A two-dimensional exciton with Rashba coupling in both bands

In effective atomic units, H = ½p² + 1.5(σ_xp_y − σ_yp_x) − 0.2(τ_xp_y − τ_yp_x) − 1/r describes the relative motion at zero total momentum, with Pauli matrices σ and τ for the two carriers and no exchange. Enclose E, the lowest level with J_z = L_z + (σ_z + τ_z)/2 = 0 and odd parity under x → −x combined with σ_xτ_x, in the 2D continuum.

Bounds are rounded outwards (lower ones down, upper ones up), and each ε up to which W ≥ 0 is proved is rounded down. Gaps and percentages come from the printed numbers.

The mirror parity makes the two helicities opposite, so the couplings subtract. Without the attraction, H₀ has in this sector the lowest band ½p² − √((1.7p_y)² + (1.7p_x)²). Its minimum is at |p| = 1.7, where the energy is E₀ = −1.7²/2 = −1.445. Below, a label (m, spin) stands for its normalized projection on the mirror sector, so that m = 0 with ↑↓ has the spinor (|↑↓⟩ − |↓↑⟩)/√2.

Absorbing the coupling into a matrix gauge field costs at most (2.89 + 2.89)/2, so the diamagnetic inequality gives E ≥ −2 − 2.89 = −4.89. Giving 0.27p² to the attraction puts its lowest level in this sector, n = 1/2, at −2/0.54. Then the band of H₀ − 0.27p² starts at −1.7²/0.92 = −289/92. Together, E ≥ −6.846. From above, the trial function e^(−λr) with n, m, spin = 1/2, 0, ↑↓ has ⟨H⟩ = 0.5λ² − 2λ, and λ = 2 gives E ≤ −2.

To prove E ≥ ε, show that H − ε has no negative eigenvalue. For a share t of the kinetic energy, write H − ε = [t(p² + λ²)/2 − 1/r] + W. The bracket is diagonal in the Sturmians, which are Coulomb functions with the common exponent λ and ⟨1/r⟩ = 1. Its entries are tλn − 1, with n = radial nodes + |m| + ½, so only the first few are negative. If W ≥ 0, then W ≥ WP(PWP)⁻¹PW for any projector P (Aronszajn), and with P on a few Sturmians that leaves a finite matrix. For one function φ, with w = ⟨s, Wφ⟩ on each Sturmian s, the determinant changes sign, so that one negative eigenvalue is lifted, if ⟨φ, Wφ⟩ + Σw²/(tλn − 1) < 0. Sturmians left out of a table have w = 0.

Take t = 0.45, λ = 3 and ε = −4.71. Then the band of H₀ − 0.225p² starts at −1.7²/1.1 = −289/110. That is at least ε + tλ²/2 = −2.685, so W ≥ 0. For the single Sturmian φ with n, m, spin = 1/2, 0, ↑↓,
  Wφ = [0.825/r + 0.21 + 1.5(σ_xp_y − σ_yp_x) − 0.2(τ_xp_y − τ_yp_x)]φ.
The table has each operator's element between s and φ at λ = 1. By scaling, w is their sum with the weights 0.21/3 = 0.07, 1.5 and −0.2, plus 0.825 for s = φ.
s (n, m, spin) | overlap | σ_xp_y − σ_yp_x | τ_xp_y − τ_yp_x | w | tλn − 1 | w²/(tλn − 1)
1/2, 0, ↑↓ | 1/2 | 0 | 0 | 0.8600 | −0.325 | −2.276
3/2, 0, ↑↓ | −1/2 | 0 | 0 | −0.03500 | 1.025 | 0.0012
3/2, 1, ↓↓ | 0 | √2/2 | −√2/2 | 1.202 | 1.025 | 1.410
The last column and ⟨φ, Wφ⟩ = 0.8600 add up to −0.0048 < 0. That lifts the bracket's only negative entry, so E ≥ −4.71.

A mixture φ = Σ c·s does better, at t = 0.4, λ = 3 and ε = −4.31. Then the band of H₀ − 0.2p² starts at −1.7²/1.2 = −289/120. That covers ε + tλ²/2 = −2.51. With ⟨X⟩ for ⟨s, Xφ⟩ at λ = 3,
  w = ⟨s, Wφ⟩ = 1.8·n·c − 0.19⟨1⟩ + 1.5⟨σ_xp_y − σ_yp_x⟩ − 0.2⟨τ_xp_y − τ_yp_x⟩.
s (n, m, spin) | c | ⟨1⟩ | ⟨σ_xp_y − σ_yp_x⟩ | ⟨τ_xp_y − τ_yp_x⟩ | w | tλn − 1 | w²/(tλn − 1)
1/2, 0, ↑↓ | 20 | 3.333 | −4.950 | 4.950 | 8.952 | −0.4 | −200.3
3/2, 0, ↑↓ | 0 | −3.000 | 0 | 0 | 0.5700 | 0.8 | 0.41
3/2, 1, ↓↓ | −7 | −3.5000 | 14.849 | −14.849 | 7.008 | 0.8 | 61.39
5/2, 0, ↑↓ | −1 | −0.8333 | 4.950 | −4.950 | 4.073 | 2 | 8.295
5/2, 1, ↓↓ | 0 | 2.021 | 0 | 0 | −0.3840 | 2 | 0.074
7/2, 0, ↑↓ | 0 | 0.5000 | 0 | 0 | −0.09500 | 3.2 | 0.0028
7/2, 1, ↓↓ | 0 | 0 | −1.732 | 1.732 | −2.944 | 3.2 | 2.708
Here Σ cw = 125.9 and the last column sums to −127.4. Their total is negative, so E ≥ −4.31.

Now P takes all Sturmians with n ≤ N. The upper bound is Rayleigh–Ritz's in the same shells, with its own λ, and both are checked in interval arithmetic.
N | functions | λ | t | lower | upper | gap/binding | seconds, given λ
1/2 | 1 | 3 | 0.45 | −4.71 | −2.0 | 0.95 | 0.007
3/2 | 3 | 3 | 0.416 | −4.349 | −4.12 | 0.081 | 0.009
5/2 | 5 | 2.9 | 0.424 | −4.2924 | −4.257 | 0.012 | 0.009
9/2 | 9 | 2.9 | 0.423 | −4.28398 | −4.28346 | 1.8e-4 | 0.009
13/2 | 13 | 2.9 | 0.423 | −4.2838502 | −4.2838433 | 2.4e-6 | 0.009
19/2 | 19 | 2.9 | 0.42 | −4.2838485071 | −4.2838484974 | 3.4e-9 | 0.007
The binding energy obeys 2.8388484974 ≤ E₀ − E ≤ 2.8388485071, and relative gaps use its lower end. The earlier lower bounds fall short of the best upper one by 21% (diamagnetic inequality), 90% (shared kinetic energy), 15% (one-function projection) and 0.92% (mixture).

Perturbation theory from −2 adds −2.89 (|m| = 1) at second order. Its total, −4.890, is below the best lower bound by 21% of the binding energy.

At N = 9/2 and λ = 2.9, a small t leaves more Sturmians with tλn < 1, and a large t makes W ≥ 0 fail sooner:
t | 1/(tλ) | W ≥ 0 is proved up to ε = | lower
0.04 | 8.62 | −1.674 | none found
0.1 | 3.45 | −2.027 | −4.2904
0.2 | 1.72 | −2.648 | −4.2853
0.423 | 0.815 | −4.2831 | −4.28398
0.71 | 0.486 | −7.969 | −7.97

The best Ritz function's moments (uncertified), with the first trial's in brackets, are ⟨1/r⟩ ≈ 4.54 (4.00), ⟨r⟩ ≈ 0.420 (0.500), ⟨σ_xp_y − σ_yp_x⟩ ≈ −2.37 (0), ⟨τ_xp_y − τ_yp_x⟩ ≈ 2.37 (0) and ⟨σ·τ⟩ ≈ −1.79 (−3.00). The weights of abs(m) = 0 and 1 are 0.6965 and 0.3035.

Varying a factor on the coupling:
factor | E₀ | binding at least | at most
0.3 | −0.1301 | 2.1191 | 2.1192
0.7 | −0.7081 | 2.5023 | 2.5024
1 | −1.445 | 2.8388 | 2.8389
1.4 | −2.832 | 3.2898 | 3.2899

The sector's lowest level of H + g(σ_xp_y − σ_yp_x) is concave in g, and its slope is the mean ⟨σ_xp_y − σ_yp_x⟩. So the chords between lower bounds at ±g and E ≤ −4.2838484974 enclose that mean.
g | lower at g | lower at −g | mean ≥ | ≤
0.4 | −5.3104926850 | −3.4186226131 | −2.57 | −2.16
0.04 | −4.3793779248 | −4.1899277727 | −2.389 | −2.348
0.005 | −4.2957018668 | −4.2720202822 | −2.3707 | −2.3656